Magnetization steps of spins 5/2 on a Möbius ladder with 4 rungs

All 8 sites have spin s = 5/2. H = Σ J Sᵢ·Sⱼ over 12 bonds:
J = 1 on 1–2, 1–5, 1–8, 2–3, 2–6, 3–4, 3–7, 4–5, 4–8, 5–6, 6–7, 7–8
Bound the lowest energy E(S) of each total spin. With M the total Sᶻ, which M are provably the ground state's in H − hM?

Bounds on E(S) are rounded outwards (lower ones down, upper ones up), and the largest ε is rounded up. Gaps, steps and percentages come from the printed numbers.

The polarized state has E(20) = 12×6.25 = 75. A magnon Σ uᵢS⁻ᵢ lowers this by ε if εuᵢ = Σⱼ J sⱼ(uᵢ − uⱼ). Here Σⱼ J sⱼ is 7.5 on every site, which leads to ε(ε − 5)²(ε − 10)(ε² − 20ε + 175/2)² = 0. The largest ε is the top root of ε² − 20ε + 175/2, just under 13.5356 (2-fold). With each spin split into 2s spins 1/2, magnons are bosons whose hard cores and SᶻSᶻ repulsion (J > 0) only raise the energy, so E(20 − k) ≥ 75 − 13.5356k, and ε is the saturation field.

For S = 16, split H − 12M into solvable pieces, whose minima add up to a lower bound. S(A) sums the spins on the sites A, and a ⊗ b → c gives the sizes of two spins and of their sum. M′ is a piece's own M:
  0.5 S₁·S₂ − 2M′ is least at 5/2 ⊗ 5/2 → 3: 0.5×(−2.75) − 2×3 = −7.375; likewise S₁·S₈, S₂·S₃, S₃·S₄, S₄·S₅, S₅·S₆, S₆·S₇ and S₇·S₈
  0.5 S(1,4)·S(5,8) − 4M′ is least at 5 ⊗ 5 → 7: 0.5×(−2) − 4×7 = −29; likewise S(1,6)·S(2,5), S(2,7)·S(3,6) and S(3,8)·S(4,7)
Bonds in several pieces get their full J: 2×0.5 = 1 on 1–2, 1–5 (and bonds equivalent by symmetry). The pieces' fields total 2×4 + 2×2 = 12 on every site. The sum is −8×7.375 − 4×29 = −175, so at M = S, E(S) ≥ −175 + 12S.

A moment bound minimizes ⟨H⟩ requiring only ⟨O†O⟩ ≥ 0 for spin polynomials O of a given degree (at degree 3, scalars and vectors on connected sites), and that S² acts as S(S+1) in the moments used. From degree 2 it also uses two facts about a sector's lowest state: ⟨[H, Sᵢ·Sⱼ×Sₖ]⟩ = 0, and ⟨[O, [H, O]]⟩ ≥ 0 for O = Σ c Sᵢ·Sⱼ. At S = 16 the sizes are 4 (<0.1 s), 42 (<0.1 s) and 203 (0.1 s) moments. Certified bounds on E(S), with the pieces retuned for each S:
S | multiplets | magnons ≥ | pieces ≥ | degree 1 ≥ | degree 2 ≥ | degree 3 ≥ | trial ≤
19 | 7 | 61.46 | 60.00 | 44.09 | 61.12 | 61.45 | 61.47
18 | 28 | 47.92 | 45.00 | 31.23 | 47.93 | 48.29 | 48.58
17 | 84 | 34.39 | 31.00 | 19.04 | 35.45 | 35.91 | 36.34
16 | 210 | 20.85 | 17.00 | 7.54 | 23.65 | 24.21 | 24.75
15 | 462 | 7.32 | 5.00 | −3.29 | 12.54 | 13.18 | 13.83
14 | 916 | −6.22 | −7.00 | −13.44 | 2.12 | 2.84 | 3.57
13 | 1660 | −19.75 | −18.00 | −22.92 | −7.61 | −6.83 | −6.03
12 | 2779 | −33.29 | −29.00 | −31.71 | −16.66 | −15.81 | −14.96
11 | 4333 | −46.83 | −38.00 | −39.84 | −25.03 | −24.12 | −23.23
10 | 6328 | −60.36 | −47.00 | −47.28 | −32.70 | −31.75 | −30.83
9 | 8680 | −73.90 | −55.00 | −54.05 | −39.68 | −38.71 | −37.76
8 | 11,200 | −87.43 | −63.00 | −60.14 | −45.94 | −44.98 | −44.03
7 | 13,600 | −100.97 | −69.00 | −65.55 | −51.49 | −50.56 | −49.62
6 | 15,520 | −114.50 | −75.00 | −70.29 | −56.33 | −55.46 | −54.55
5 | 16,576 | −128.04 | −80.00 | −74.35 | −60.46 | −59.66 | −58.80
4 | 16,429 | −141.57 | −84.00 | −77.73 | −63.89 | −63.16 | −62.39
3 | 14,875 | −155.11 | −85.00 | −80.44 | −66.63 | −65.95 | −65.30
2 | 11,900 | −168.65 | −85.00 | −82.47 | −68.68 | −68.03 | −67.55
1 | 7700 | −182.18 | −85.00 | −83.83 | −70.04 | −69.39 | −69.13
0 | 2666 | −195.72 | −85.00 | −84.50 | −70.74 | −70.06 | −70.04

Relative to the spectrum's width, about 75 + 70.04 = 145.04, the worst gaps to the trial energies are 87% for magnons (at S = 0), 15% for pieces (at S = 4), 12% for degree 1 (at S = 19), 1.3% for degree 2 (at S = 9) and 0.65% for degree 3 (at S = 8).

M = S is lowest wherever its trial energy − hS is below the lower bound − hS′ of every other spin S′. That proves these steps below saturation:
  M = 0 between h = 0 and −69.39 + 70.04 = 0.65
  M = 1 between h = −69.13 + 70.06 = 0.93 and −68.03 + 69.13 = 1.1
  M = 18 between h = 48.58 − 35.91 = 12.67 and 61.46 − 48.58 = 12.88
  M = 19 between h = 61.47 − 48.29 = 13.18 and 75 − 61.47 = 13.53
The widest of these, at M = 0, spans 4.8% of the saturation field. The table leaves M = 2, 3, 4, 5, 6, 7, 8, 9, 10, 11, 12, 13, 14, 15, 16 and 17 undecided.